Weighted clusters for the spin-1/2 ring-exchange model on a six-coordinated trigonal net, J = (0.5, 1, 0.8), K = −0.2

Spins 1/2 sit on an infinite six-coordinated trigonal net. Its 3D cell has three sites (A1 to A3), and A2(−1,−1,0) is A2 shifted by (−1,−1,0) cells. Each cell's nine bonds form three symmetry classes:
class 1, J₁ = 0.5: A1–A2(−1,−1,0), A1–A3(−1,0,0), A2–A3(0,1,1) (making chains)
class 2, J₂ = 1: A1–A2, A1–A3(0,0,1), A2–A3 (making chains)
class 3, J₃ = 0.8: A1–A2(0,0,1), A1–A3, A2–A3(0,0,1) (making chains)
H = Σ J Sᵢ·Sⱼ + K Σ R counts each bond once, with K = −0.2 and ħ = 1. Each cell has a term R on the rings A1–A2–A3(0,0,1)–A2(0,0,1), A1–A2(0,0,1)–A1(0,0,1)–A3(0,0,1) and A1–A3–A2–A3(0,0,1). It is the cyclic permutation of the four spins plus its inverse. Bound the ground-state energy per site, e.

Bounds are rounded outwards (lower ones down, upper ones up). Unless stated otherwise, gaps and percentages come from the printed numbers.

Let c₁, c₂, c₃ be the means of ⟨S·S⟩ over each class and r that of ⟨R⟩ over the rings. Then e = 0.5 c₁ + c₂ + 0.8 c₃ − 0.2 r. One bond has S·S = −3/4, 1/4 at total spin 0, 1, with levels −0.375, 0.125 in class 1; −0.75, 0.25 in class 2; −0.6, 0.2 in class 3. R lies between −2 and 2. Term by term, e ≥ −0.375 − 0.75 − 0.6 − 0.4 = −2.1250.

Any state bounds e from above. These repeat a unit along the given cell vectors, perhaps with commuting or disjoint gates on top, so that interval arithmetic can evaluate them on the infinite lattice.
optimized unit | repeated by | e ≤
three unentangled spins | (1,0,0) (0,1,0) (0,0,1) | −0.3125 + 10⁻⁶
one 15-site cluster | (1,2,0) (1,0,1) (0,1,2) | −0.495 + 10⁻⁶
one 15-site cluster joined by one 4-site and one 3-site gate | (1,1,2) (1,−1,−1) (0,1,−1) | −0.5106

For Anderson's cluster bound, spread one cell's total couplings, 1.5 for c₁, 3 for c₂, 2.4 for c₃ and −0.6 for r, over the matching terms in a cluster, to make an operator W. Averaged over its symmetry copies, ⟨W⟩ = 3e in the ground state, so e ≥ λ/3 for its lowest eigenvalue λ. The weights can be tuned, and other terms added with weights that cancel over equivalent places, since neither changes that average. These are five of 35 clusters tried with tuned weights, each the best trade-off of bound and simplicity in its size range, except III, picked as a weaker contrast:
I, a pentagon with three of its 17 neighbours: A1, A3, A1(1,0,0), A2(0,−1,0), A3(0,0,1), A2, A2(0,0,1), A1(0,0,1)
II, a pentagon with five of its 17 neighbours: A1, A3, A1(1,0,0), A2(0,−1,0), A3(0,0,1), A2, A2(0,0,1), A1(0,0,−1), A1(0,0,1), A2(0,0,−1)
III, a hexagon with six of its 18 neighbours: A1, A2, A3(0,1,1), A1(0,1,0), A2(−1,0,0), A3(−1,0,0), A3, A1(−1,0,0), A2(0,1,0), A3(0,0,1), A1(−1,0,−1), A2(0,1,1)
IV, a triangle with six of its ten neighbours and four further sites: A1, A2, A3, A1(0,0,−1), A3(0,0,1), A2(0,0,1), A2(0,0,−1), A1(1,0,0), A3(−1,0,0), A2(0,−1,0), A2(−1,−1,−1), A1(0,0,1), A3(0,0,−1)
V, a pentagon with nine of its 17 neighbours: A1, A3, A1(1,0,0), A2(0,−1,0), A3(0,0,1), A2, A2(0,0,1), A2(0,−1,−1), A1(0,−1,−1), A3(0,−1,0), A1(0,0,−1), A1(0,−1,0), A1(0,0,1), A2(0,0,−1)

The table has certified lower bounds on e, with the number of free weights in brackets. The gap is from a row's best bound to the best trial state's energy, relative to 0.4606, that state's depth below the infinite-temperature energy −0.05.
cluster | sites | bonds by class | equal weights | tuned weights | added pair terms | added four-site terms | gap | seconds
I | 8 | 3+5+4 | −0.8909 | −0.7143 (11) | −0.7001 (17) | −0.6843 (59) | 38% | 0.5
II | 10 | 3+7+6 | −0.8138 | −0.6599 (8) | −0.6561 (12) | −0.6436 (60) | 29% | 2
III | 12 | 3+9+6 | −1.0785 | −0.8570 (1) | none free | none free | 75% | 0.5
IV | 13 | 6+8+7 | −0.7369 | −0.6355 (10) | −0.6307 (23) | not run | 26% | 3
V | 14 | 4+11+9 | −0.7366 | −0.6419 (27) | −0.6232 (68) | not run | 24% | 31
On V, tuned weights close 42% of the gap from −0.7366 and added pair terms 8.3%. The 10 sites of II beat the 12 of III by 0.2134.

Number the sites of IV from 1 to 13. Each row's terms share its weight evenly.
for | terms | equal weight | mean in a ground state of that W | tuned weight
c₁ | 1–9, 3–8 | 0.5 | −0.096 | 0.843
c₁ | 4–11, 5–10 | 0.5 | −0.111 | 0.502
c₁ | 8–10, 9–11 | 0.5 | −0.713 | 0.155
c₂ | 1–2, 2–3 | 0.75 | −0.125 | 1.21
c₂ | 1–5, 3–4 | 0.75 | −0.214 | 1.077
c₂ | 4–7, 5–6 | 0.75 | −0.021 | 0.692
c₂ | 6–12, 7–13 | 0.75 | −0.269 | 0.021
c₃ | 1–3 | 12/35 | −0.179 | 0.62
c₃ | 1–6, 3–7 | 24/35 | −0.464 | 0.807
c₃ | 2–4, 2–5 | 24/35 | −0.290 | 0.585
c₃ | 4–13, 5–12 | 24/35 | −0.426 | 0.388
r | 1–3–2–5, 4–2–1–3 | −0.2 | 0.227 | −0.315
r | 1–2–5–6, 4–7–3–2 | −0.2 | 0.596 | −0.14
r | 1–6–12–5, 4–13–7–3 | −0.2 | 1.215 | −0.145
Equal weights let c₁ be −0.713 on 8–10 but −0.096 on the equivalent 1–9. Tuning gives these two terms the weights 0.078 and 0.42, and both means become −0.233 in a mixture of the tuned W's lowest states. For total Sᶻ = 1/2, 3/2, 5/2, 7/2, 9/2, W's lowest levels are −1.9066, −1.9066, −1.8739, −1.6916, −0.9825, and no other sector goes below the least of them. With these rounded weights, interval Cholesky factorization proves W ≥ −1.9066, so e ≥ −0.6356. The table's −0.6355 comes from a separate certificate, with the weights tuned to seven decimals.

That optimum still tells apart operators that the lattice makes equivalent. Added terms equalize the sets (a), (b) and (c) in turn, each the best of up to four tried, using five of the 13 further free weights.
set | added terms | mean just before its turn | weight
(a) | S·S on 1–8, 3–9 | 0.142 | 0.247
(a) | S·S on 2–10, 2–11 | 0.099 | −0.247
(b) | S·S on 1–4, 3–5 | 0.139 | −0.503
(b) | S·S on 1–12, 3–13 | 0.153 | 0.139
(b) | S·S on 2–6, 2–7 | 0.160 | 0.364
(c) | S·S on 1–7, 3–6 | 0.040 | 0.136
(c) | S·S on 2–12, 2–13 | 0.037 | −0.008
(c) | S·S on 4–5 | 0.029 | −0.128
The 14 earlier weights are now 0.925, 0.426, 0.149, 1.073, 1.258, 0.709, −0.04, 0.72, 0.867, 0.479, 0.334, −0.234, −0.191, −0.175. With this rounding, W ≥ −1.8961, so e ≥ −0.6321, a gain of 0.0035. With unrounded weights, the three steps bring 57%, 36% and 7% of the gain. The table's −0.6307 comes from a separate certificate, with all 23 free weights tuned to seven decimals.

The best lower bound is the table's entry for V with added pair terms, whose certificate isn't printed. So −0.6232 ≤ e ≤ −0.5106, which is 0.1981 to 0.3107 below the unentangled state's −0.3125. Diagonalizing 18 sites with periods (1,2,1) (1,0,2) (1,0,−1) gives an uncertified −0.5401.
uncertified mean | optimum of cluster V | best trial state | difference × coefficient in e
c₁ | −0.1789 | −0.0214 | 0.0788
c₂ | −0.1868 | −0.2185 | −0.0317
c₃ | −0.2794 | −0.2261 | 0.0426
r | 0.6171 | 0.5032 | 0.0228
The last column adds up to 0.1125, which differs from cluster V's gap of 0.1126 owing to rounding.

Retuning cluster IV, without added terms, at other values of K gives these bounds, beside its uncertified means:
K | e ≥ | c₁ | c₂ | c₃ | r
−0.8 | −1.2494 | −0.22 | 0.25 | 0.25 | 1.98
−0.6 | −0.9040 | −0.25 | 0.02 | −0.04 | 1.28
−0.4 | −0.7579 | −0.18 | −0.18 | −0.29 | 0.64
0 | −0.5455 | −0.33 | −0.12 | −0.33 | 0.28
0.2 | −0.6315 | −0.33 | −0.14 | −0.16 | −1.02
0.6 | −1.0979 | −0.23 | −0.14 | −0.13 | −1.23
Used as a trial state at another K, the original ground state has energy e + (r)(K + 0.2), which can't be below that row's bound. Since e ≤ −0.5106, K = 0 gives r ≥ (−0.5455 + 0.5106)/0.2 ≥ −0.175 and K = −0.6 gives r ≤ (−0.9040 + 0.5106)/(−0.4) ≤ 0.984.